A lower bound from an effective Hamiltonian: 7 electrons in 6 orbitals of CH₂=CHCH₂···Cl···N=CH₂ with Cl 2.19 Å from C2 and 2.14 Å from N

The reacting complex CH₂=CHCH₂···Cl···N=CH₂, with Cl 2.19 Å from C2 and 2.14 Å from N, in a straight line. Bond lengths in Å: N–C11 1.25. We keep 7 electrons in 6 localized ROHF/6-31G orbitals of the doublet, and freeze the other 48. Filled in the mean field: 1 = sp(N), 2 = σ(Cl–C2), 3 = π(N–C11). Half filled: 4 = p(N). Empty: 5 = π*(N–C11), 6 = σ*(Cl–C2).
H = Σ h_pq E_pq + ½ Σ (pq|rs) (E_pq E_rs − δ_qr E_ps), where E_pq = a†_p↑ a_q↑ + a†_p↓ a_q↓. It is defined by these rounded integrals, in millihartree, with h_pq = h_qp and (pq|rs) = (qp|rs) = (rs|pq). Any others are small, and are set to zero.
h11 = −3288, h22 = −1981, h33 = −2650, h44 = −2805, h55 = −2355, h66 = −1500, h12 = 147, h14 = 29, h16 = −175, h24 = −302, h26 = −208, h35 = −525, h46 = 263
(11|11) = 764, (11|22) = 220, (11|33) = 471, (11|44) = 582, (11|55) = 490, (11|66) = 214, (22|22) = 456, (22|33) = 182, (22|44) = 225, (22|55) = 180, (22|66) = 428, (33|33) = 495, (33|44) = 452, (33|55) = 507, (33|66) = 174, (44|44) = 578, (44|55) = 461, (44|66) = 221, (55|55) = 541, (55|66) = 173, (66|66) = 470
(12|12) = 8, (13|13) = 48, (14|14) = 86, (15|15) = 59, (16|16) = 15, (24|24) = 27, (26|26) = 124, (34|34) = 17, (35|35) = 161, (36|36) = 2, (45|45) = 16, (46|46) = 36, (56|56) = 2
(11|12) = −27, (11|14) = 9, (11|16) = 72, (11|24) = 81, (11|26) = 36, (11|35) = 182, (11|46) = −91, (22|12) = 5, (22|14) = −30, (22|16) = −14, (22|24) = −34, (22|26) = 31, (22|35) = 27, (22|46) = 30, (33|12) = −16, (33|14) = 5, (33|16) = 38, (33|24) = 59, (33|26) = 28, (33|35) = 39, (33|46) = −67, (44|12) = −21, (44|16) = 48, (44|24) = 76, (44|26) = 26, (44|35) = 129, (44|46) = −88, (55|12) = −17, (55|14) = 4, (55|16) = 41, (55|24) = 61, (55|26) = 27, (55|35) = 25, (55|46) = −70, (66|12) = 11, (66|14) = −30, (66|16) = −20, (66|24) = −43, (66|26) = −40, (66|35) = 28, (66|46) = 48
(12|14) = 17, (12|16) = −7, (12|24) = −10, (12|26) = −15, (12|35) = −7, (12|46) = 10, (13|15) = 51, (13|23) = −2, (13|25) = −2, (13|36) = 5, (13|45) = −2, (13|56) = 7, (14|16) = −12, (14|26) = −5, (14|46) = 4, (15|23) = −2, (15|25) = −2, (15|36) = 6, (15|45) = −2, (15|56) = 8, (16|24) = 15, (16|26) = 12, (16|35) = 22, (16|46) = −19, (23|34) = 3, (23|45) = 3, (24|26) = 23, (24|35) = 22, (24|46) = −29, (25|34) = 3, (25|45) = 3, (26|35) = 5, (26|46) = −33, (34|36) = −3, (34|45) = 16, (34|56) = −3, (35|46) = −27, (36|45) = −3, (36|56) = 2, (45|56) = −4

The aim is a lower bound on the lowest doublet level of one symmetry from a small matrix. The search is for the few configurations that have to be treated exactly. The exact low levels and their states were computed first, by diagonalization. No proof relies on them, but they were used to pose the problem, and help to choose the symmetry, where to start, which bounds to try or keep and when to stop. A ket such as |22udu0⟩ is the normalized, spin-adapted configuration with those occupations n1, n2, …, where u and d are single electrons that raise and lower the running spin by ½ (Condon–Shortley phases, creators in orbital order). Numbers are shown rounded, so 0.00 need not be exactly zero, and bounds are rounded outwards. Any number whose inputs aren't all shown comes from unrounded values, and a list of the lowest or largest may stop within a tie.

Setting up
Every term of H conserves the parity of n3 + n5. E₁ ≤ E₂ ≤ … are the levels of H on the 108 doublet configurations of 7 electrons with n3 + n5 even.
Measure energies from ⟨222u00|H|222u00⟩ = −11160. The mean field of |222u00⟩, F_pq = h_pq + Σ_r n_r [(pq|rr) − ½(pr|rq)], has F11 = −659, F22 = −517.5, F33 = −453.5, F44 = −128, F55 = 232, F66 = 194, F12 = 74, F24 = −38 and F46 = −45, with the rest at most 2 in size.
The lowest diagonal energies:
  |222u00⟩ at 0
  ⟨u22200|H|u22200⟩ = F44 − F11 + ½(44|44) − (11|44) + ½(14|14) = −128 + 659 + ½·578 − 582 + ½·86 = 281 (sp(N) → p(N))
  ⟨22udu0|H|22udu0⟩ = F55 − F33 − (33|55) + 1.5(34|34) + ½(35|35) = 232 + 453.5 − 507 + 1.5·17 + ½·161 = 284.5 (π → π*)
  ⟨2u2d0u|H|2u2d0u⟩ = F66 − F22 − (22|66) + 1.5(24|24) + ½(26|26) = 194 + 517.5 − 428 + 1.5·27 + ½·124 = 386 (σ → σ*)
  |22200u⟩ at 408, |22uud0⟩ at 427.5

Round 1
Gershgorin's theorem, with positive weights w, comes from a square (w_g c_f ± w_f c_g)² in the amplitudes of each two coupled configurations. Outside a chosen model space, it puts H above the diagonal matrix G_f = H_ff − R_f/w_f, with R_f = Σ |H_fg| w_g over the others outside. If the model space has m configurations, then by min-max level m + 1 is at least the lowest row G_f.
Take |222u00⟩ as the model space. To reach a target t, start at w = 1 and keep raising each weight to the first whole number above R_f/(H_ff − t).
Take the target t = −360, the best for the fold below of ten that were tried, each raised by bisection as far as limited weights allow. 22 rows fall short, the worst needing 1203/746 = 1.6 for |2u2d0u⟩, 1138/768 = 1.5 for |22200u⟩ and 1259/827 = 1.5 for |2u2200⟩. The weights settle at 8 for |2u2d0u⟩; 7 for |22200u⟩ and |2u2200⟩; 6 for |2u2u0d⟩, |2uduud⟩ and |u22u0d⟩; 2 to 5 for 79 more; 1 elsewhere. For example:
  |2u2d0u⟩: 386 − (145·7 to |22200u⟩ + 100·7 to |2u2200⟩ + 3628 to 47 others)/8 = −282
Let i and j run over a model space, and on the span of the other configurations let H be at least a diagonal matrix with entries b_f > e. Completing the square in their amplitudes folds them into the effective Hamiltonian M_ij = H_ij − Σ_f H_if H_fj/(b_f − e) (Löwdin's partitioning). As H − e has no more negative eigenvalues than M − e, and M falls as e rises, level k is at least the lesser of e and M's k-th eigenvalue.
Fold into |222u00⟩, with b_f = G_f and e = −362. This e is a round value near the best one, which was found numerically. The largest terms:
  |22udu0⟩: coupling 16; H_ff = 284.5, b_f − e = 3.5
  |220u20⟩: coupling 161; H_ff = 701, b_f − e = 185
  |2u2d0u⟩: coupling −30; H_ff = 386, b_f − e = 80
  |202u02⟩: coupling 124; H_ff = 885, b_f − e = 288
Then:
  M11 = 0 − 161²/185 − 16²/3.5 − 124²/288 − … = −351.9
So E₁ ≥ −362.
A configuration with the coupling v to M's eigenvector costs the bound v²/(b_f − e), against a second-order estimate of v²/(H_ff − e). Moving it into the model space should save about the difference, but moving in a low configuration may instead raise every b_f.
Candidates:
  |22udu0⟩: H_ff = 284.5, v = 15.56, cost 69, estimate 0.37
  |220u20⟩: H_ff = 701, v = 161, cost 140, estimate 24
  |2u2200⟩: H_ff = 467, v = 0, cost 0, estimate 0
  |2u2d0u⟩: H_ff = 386, v = −30, cost 11, estimate 1.2
  |202u02⟩: H_ff = 885, v = 124, cost 53, estimate 12
Moving in each pair, with a new scan of the targets for each:
  |22udu0⟩ and |220u20⟩, with t = −350: E₁ ≥ −348
  |22udu0⟩ and |2u2200⟩, with t = −290: E₁ ≥ −348
  |22udu0⟩ and |2u2d0u⟩, with t = −290: E₁ ≥ −344
  |22udu0⟩ and |202u02⟩, with t = 0.2 H_ff − 390: E₁ ≥ −366
  |220u20⟩ and |2u2200⟩, with t = −300: E₁ ≥ −353
  |220u20⟩ and |2u2d0u⟩, with t = −300: E₁ ≥ −356
  |220u20⟩ and |202u02⟩, with t = −340: E₁ ≥ −338
  |2u2200⟩ and |2u2d0u⟩, with t = −250: E₁ ≥ −315
  |2u2200⟩ and |202u02⟩, with t = −290: E₁ ≥ −335
  |2u2d0u⟩ and |202u02⟩, with t = −290: E₁ ≥ −347

Round 2
Take |222u00⟩, |2u2200⟩ and |2u2d0u⟩ as the model space.
Take the target t = −250. 25 rows fall short, the worst needing 808/531 = 1.5 for |u22200⟩, 964/658 = 1.5 for |22200u⟩ and 1435/904.5 = 1.6 for |u22u0d⟩. The weights settle at 8 for |22200u⟩, |2uduud⟩ and |u22u0d⟩; 2 to 7 for 86 more; 1 elsewhere. For example:
  |22200u⟩: 408 − (130.1·6 to |22u0du⟩ + 161·4 to |22002u⟩ + 3300 to 26 others)/8 = −183
Fold into |222u00⟩, |2u2200⟩ and |2u2d0u⟩, with b_f = G_f and e = −315. The largest terms:
  |22200u⟩: couplings −1, 29, −145; H_ff = 408, b_f − e = 132
  |220u20⟩: couplings 161, 0, 0; H_ff = 701, b_f − e = 267
  |2u2u0d⟩: couplings 20, −118, 76; H_ff = 492, b_f − e = 150
  |2u0220⟩: couplings 0, 161, 0; H_ff = 1191, b_f − e = 125
  |2u0d2u⟩: couplings 0, 0, 161; H_ff = 1089, b_f − e = 191
Then:
  M11 = 0 − 161²/267 − 124²/329 − 36²/127 − … = −197.7
  M22 = 467 − 161²/125 − 118²/150 − 118²/185 − … = −108.5
  M33 = 386 − 145²/132 − 161²/191 − 79²/69 − … = −120.5
  M23 = 100.4 + 118·76/150 + 29·145/132 + 18·79/69 + … = 177.5
  M12 = 0 + 20·118/150 + 23·118/185 − 124·33/329 + … = 32.8
M's lower triangle:
  |222u00⟩: −197.7
  |2u2200⟩: 32.8, −108.5
  |2u2d0u⟩: −34.8, 177.5, −120.5
Its eigenvalues are −312.1, −177.7 and 63.1. So E₁ ≥ −315.
The eigenvector for E₁ is (0.39, −0.64, 0.66). Candidates:
  |22200u⟩: H_ff = 408, v = −115, cost 100, estimate 18
  |2u2u0d⟩: H_ff = 492, v = 133, cost 119, estimate 22
  |2uduud⟩: H_ff = 635.5, v = 14, cost 1.8, estimate 0.21
  |2u0220⟩: H_ff = 1191, v = −103.2, cost 85, estimate 7.1
  |u22u0d⟩: H_ff = 654.5, v = 1.56, cost 0.033, estimate 0.0025
Moving in each pair, with a new scan of the targets for each:
  |22200u⟩ and |2u2u0d⟩, with t = −210: E₁ ≥ −274
  |22200u⟩ and |2uduud⟩, with t = −200: E₁ ≥ −288
  |22200u⟩ and |2u0220⟩, with t = −220: E₁ ≥ −300
  |22200u⟩ and |u22u0d⟩, with t = −200: E₁ ≥ −281
  |2u2u0d⟩ and |2uduud⟩, with t = −210: E₁ ≥ −292
  |2u2u0d⟩ and |2u0220⟩, with t = −220: E₁ ≥ −283
  |2u2u0d⟩ and |u22u0d⟩, with t = −210: E₁ ≥ −286
  |2uduud⟩ and |2u0220⟩, with t = −220: E₁ ≥ −303
  |2uduud⟩ and |u22u0d⟩, with t = −190: E₁ ≥ −308
  |2u0220⟩ and |u22u0d⟩, with t = −210: E₁ ≥ −315

Round 3
Take |222u00⟩, |2u2200⟩, |2u2d0u⟩, |22200u⟩ and |2u2u0d⟩ as the model space.
Take the target t = −210. 24 rows fall short, the worst needing 786/491 = 1.6 for |u22200⟩, 1273/845.5 = 1.5 for |2uduud⟩ and 1345/864.5 = 1.6 for |u22u0d⟩. The weights settle at 8 for |u22200⟩, |2uduud⟩ and |u22u0d⟩; 2 to 7 for 82 more; 1 elsewhere. For example:
  |2uduud⟩: 635.5 − (181·6 to |2uuudd⟩ + 137·6 to |2ud2u0⟩ + 4775 to 56 others)/8 = −200
Fold into |222u00⟩, |2u2200⟩, |2u2d0u⟩, |22200u⟩ and |2u2u0d⟩, with b_f = G_f and e = −274. The largest terms:
  |22u0du⟩: couplings −36, 0, 41, −130, 0; H_ff = 898, b_f − e = 114
  |220u20⟩: couplings 161, 0, 0, 0, 0; H_ff = 701, b_f − e = 217
  |22002u⟩: couplings 0, 0, 0, 161, 0; H_ff = 1088, b_f − e = 159
  |2uu2d0⟩: couplings −23, 118, 23, 0, −37.5; H_ff = 898.5, b_f − e = 145
  |2u0d2u⟩: couplings 0, 0, 161, 0, 0; H_ff = 1089, b_f − e = 161
  |202u02⟩: couplings 124, 33, 82, −23, 71; H_ff = 885, b_f − e = 259
Then:
  M11 = 0 − 161²/217 − 124²/259 − 36²/114 − … = −239.2
  M22 = 467 − 118²/145 − 161²/411 − 68²/88 − … = 81.5
  M33 = 386 − 161²/161 − 79²/81 − 82²/259 − … = 52.5
  M44 = 408 − 161²/159 − 130²/114 − 86²/125 − … = −122.5
  M34 = −145.0 + 41·130/114 − 79·32/81 + 45·82/179 + … = −83.8
M's lower triangle:
  |222u00⟩: −239.2
  |2u2200⟩: 19.6, 81.5
  |2u2d0u⟩: −25.0, 74.9, 52.5
  |22200u⟩: −54.3, −10.0, −83.8, −122.5
  |2u2u0d⟩: −35.7, −74.57, 97.2, 66.0, 282.7
Its eigenvalues are −273.5, −154.2, −10.6, 157.8 and 335.5. So E₁ ≥ −274.

A trial state for E₁
Let ψ be the normalized lowest state in a trial space of selected configurations, with the mean μ (an upper bound), the residual r = (H − μ)ψ and the variance σ² = |r|². Select |222u00⟩, |2u2200⟩, |2u2d0u⟩, |22200u⟩ and |2u2u0d⟩. Then μ = −5.19 and σ² = 52200. Here ψ = 0.99|222u00⟩ + 0.12|2u2d0u⟩ − 0.07|2u2u0d⟩ + 0.06|22200u⟩ − 0.05|2u2200⟩.

Result
So E₁ lies in [−274, −5.1], a window of 268.9. Diagonalization gives E₁ = −69.8 and E₂ = 104 (computed).

A second case: 6 electrons in a singlet, with the same Hamiltonian

The aim is a lower bound on the lowest singlet level of one symmetry from a small matrix. The search is for the few configurations that have to be treated exactly. Again the exact levels and states were used to pose the problem, and help to choose the symmetry, where to start, which bounds to try or keep and when to stop.

Setting up
Every term of H conserves the parity of n3 + n5. E₁ ≤ E₂ ≤ … are the levels of H on the 95 singlet configurations of 6 electrons with n3 + n5 even.
Measure energies from ⟨222000|H|222000⟩ = 2h11 + 2h22 + 2h33 + (11|11) + (22|22) + (33|33) + 4(11|22) + 4(11|33) + 4(22|33) − 2(12|12) − 2(13|13) = −2·3288 − 2·1981 − 2·2650 + 764 + 456 + 495 + 4·220 + 4·471 + 4·182 − 2·8 − 2·48 = −10743. The mean field of |222000⟩ has F11 = −1198, F22 = −729, F33 = −897, F44 = −417, F55 = −221, F66 = −9, F12 = 95, F16 = −45, F24 = −76, F26 = −42 and F35 = −119, with the rest at most 2 in size.
The lowest diagonal energies:
  |222000⟩ at 0
  ⟨2u2d00|H|2u2d00⟩ = F44 − F22 − (22|44) + 2(24|24) = −417 + 729 − 225 + 2·27 = 141 (σ → p(N))
  ⟨220200|H|220200⟩ = 2F44 − 2F33 + (33|33) + (44|44) − 4(33|44) + 2(34|34) = −2·417 + 2·897 + 495 + 578 − 4·452 + 2·17 = 259 (π² → p(N)²)
  |u22d00⟩ at 371, |2udud0⟩ at 385.5

Round 1
Take |222000⟩ as the model space.
Take the target t = −600, the best for the fold below of ten that were tried, each raised by bisection as far as limited weights allow. 18 rows fall short, the worst needing 1352/971 = 1.4 for |u22d00⟩, 1911/1263 = 1.5 for |ud2u0d⟩ and 2276/1661 = 1.4 for |uduudd⟩. The weights settle at 8 for |ud2u0d⟩; 7 for |u22d00⟩, |uu2d0d⟩, |u2200d⟩ and |uduudd⟩; 2 to 6 for 74 more; 1 elsewhere. For example:
  |ud2u0d⟩: 663 − (180.6·7 to |uduudd⟩ + 177·7 to |u2200d⟩ + 7402 to 49 others)/8 = −575
Fold into |222000⟩, with b_f = G_f and e = −631. This e is a round value near the best one, which was found numerically. The largest terms:
  |22u0d0⟩: coupling −168; H_ff = 491, b_f − e = 205
  |220020⟩: coupling 161; H_ff = 682, b_f − e = 219
  |2u2d00⟩: coupling −107; H_ff = 141, b_f − e = 65
  |202002⟩: coupling 124; H_ff = 902, b_f − e = 231
Then:
  M11 = 0 − 107²/65 − 168²/205 − 161²/219 − … = −635.7
So E₁ ≥ −635.7.
Candidates:
  |22u0d0⟩: H_ff = 491, v = −168, cost 138, estimate 25
  |2u2d00⟩: H_ff = 141, v = −107, cost 179, estimate 15
  |u22d00⟩: H_ff = 371, v = −2.8, cost 0.23, estimate 0.008
  |ud2u0d⟩: H_ff = 663, v = −10, cost 1.8, estimate 0.077
Moving in each one, with a new scan of the targets for each:
  |22u0d0⟩, with t = −580: E₁ ≥ −601
  |2u2d00⟩, with t = −560: E₁ ≥ −595
  |u22d00⟩, with t = −540: E₁ ≥ −618
  |ud2u0d⟩, with t = −490: E₁ ≥ −622

Round 2
Take |222000⟩ and |2u2d00⟩ as the model space.
Take the target t = −560. 18 rows fall short, the worst needing 1278/931 = 1.4 for |u22d00⟩, 1886/1223 = 1.5 for |ud2u0d⟩ and 2262/1621 = 1.4 for |uduudd⟩. The weights settle at 8 for |ud2u0d⟩; 7 for |u22d00⟩, |uu2d0d⟩, |u2200d⟩ and |uduudd⟩; 2 to 6 for 73 more; 1 elsewhere. For example:
  |ud2u0d⟩: 663 − (181·7 to |uduudd⟩ + 177·7 to |u2200d⟩ + 7088 to 48 others)/8 = −536
Fold into |222000⟩ and |2u2d00⟩, with b_f = G_f and e = −595. The largest terms:
  |22u0d0⟩: couplings −168, 41; H_ff = 491, b_f − e = 218
  |220020⟩: couplings 161, 0; H_ff = 682, b_f − e = 183
  |2u0d20⟩: couplings 0, 161; H_ff = 846, b_f − e = 372
  |202u0d⟩: couplings 33, −76; H_ff = 590, b_f − e = 86
  |022200⟩: couplings 86, −24; H_ff = 748, b_f − e = 49
Then:
  M11 = 0 − 86²/49 − 161²/183 − 168²/218 − … = −590.7
  M22 = 141 − 161²/372 − 74²/81 − 76²/86 − … = −204.5
  M12 = −107.5 + 86·24/49 + 168·41/218 + 33·76/86 + … = 29.0
M's lower triangle:
  |222000⟩: −590.65
  |2u2d00⟩: 29.0, −204.52
Its eigenvalues are −592.8 and −202.4. So E₁ ≥ −595.
The eigenvector for E₁ is (1.00, −0.07). Candidates:
  |22u0d0⟩: H_ff = 491, v = −171, cost 134, estimate 27
  |220020⟩: H_ff = 682, v = 161, cost 141, estimate 20
  |u22d00⟩: H_ff = 371, v = 2.7, cost 0.089, estimate 0.0075
  |ud2u0d⟩: H_ff = 663, v = −8.1, cost 1.1, estimate 0.052
  |022200⟩: H_ff = 748, v = 87.6, cost 158, estimate 5.7
Moving in each pair, with a new scan of the targets for each:
  |22u0d0⟩ and |220020⟩, with t = −550: E₁ ≥ −555
  |22u0d0⟩ and |u22d00⟩, with t = −510: E₁ ≥ −564
  |22u0d0⟩ and |ud2u0d⟩, with t = 0.2 H_ff − 550: E₁ ≥ −540
  |22u0d0⟩ and |022200⟩, with t = −540: E₁ ≥ −566
  |220020⟩ and |u22d00⟩, with t = −510: E₁ ≥ −568
  |220020⟩ and |ud2u0d⟩, with t = −480: E₁ ≥ −552
  |220020⟩ and |022200⟩, with t = −540: E₁ ≥ −597
  |u22d00⟩ and |ud2u0d⟩, with t = −420: E₁ ≥ −537
  |u22d00⟩ and |022200⟩, with t = −500: E₁ ≥ −553
  |ud2u0d⟩ and |022200⟩, with t = −460: E₁ ≥ −564

Round 3
Take |222000⟩, |2u2d00⟩, |u22d00⟩ and |ud2u0d⟩ as the model space.
Take the target t = −420. 18 rows fall short, the worst needing 1237/960 = 1.3 for |2u200d⟩, 1762/1304 = 1.4 for |ududud⟩ and 2077/1481 = 1.4 for |uduudd⟩. The weights settle at 8 for |uduudd⟩; 2 to 7 for 79 more; 1 elsewhere. For example:
  |uduudd⟩: 1061 − (163·7 to |u2u0dd⟩ + 155·7 to |ududud⟩ + 8593 to 63 others)/8 = −291
Fold into |222000⟩, |2u2d00⟩, |u22d00⟩ and |ud2u0d⟩, with b_f = G_f and e = −537. The largest terms:
  |22u0d0⟩: couplings −168, 41, 2, 0; H_ff = 491, b_f − e = 189
  |u2200d⟩: couplings −64, 20, 66, 177; H_ff = 1005, b_f − e = 201
  |u2udd0⟩: couplings 0, −6.1, 168, 4.3; H_ff = 778.5, b_f − e = 134
  |ud2002⟩: couplings −17, 19, 33, 161; H_ff = 1462, b_f − e = 156
  |ud0u2d⟩: couplings 0, 0, 0, 161; H_ff = 1339, b_f − e = 154
  |022u0d⟩: couplings −17, 7, −65, 150; H_ff = 1500, b_f − e = 124
Then:
  M11 = 0 − 168²/189 − 161²/336 − 124²/363 − … = −373.0
  M22 = 141 − 161²/332 − 76²/278 − 40²/144 − … = −39.8
  M33 = 371 − 168²/134 − 161²/227 − 146²/208 − … = −251.4
  M44 = 663 − 150²/124 − 161²/154 − 161²/156 − … = −511.0
  M12 = −107.5 + 168·41/189 + 124·47/363 + 33·40/144 + … = −19.8
M's lower triangle:
  |222000⟩: −372.99
  |2u2d00⟩: −19.8, −39.8
  |u22d00⟩: 9.23, −31.055, −251.425
  |ud2u0d⟩: 36.4, −75.5, −14.4, −511.0
Its eigenvalues are −531.2, −367.9, −253.55 and −22.5. So E₁ ≥ −537.

A trial state for E₁
Select |222000⟩, |2u2d00⟩, |u22d00⟩ and |ud2u0d⟩. Then μ = −61.8 and σ² = 66700. Here ψ = 0.87|222000⟩ + 0.49|2u2d00⟩ + 0.09|u22d00⟩ + 0.02|ud2u0d⟩.

Result
So E₁ lies in [−537, −61.8], a window of 475.2. Diagonalization gives E₁ = −140.0 and E₂ = 77 (computed).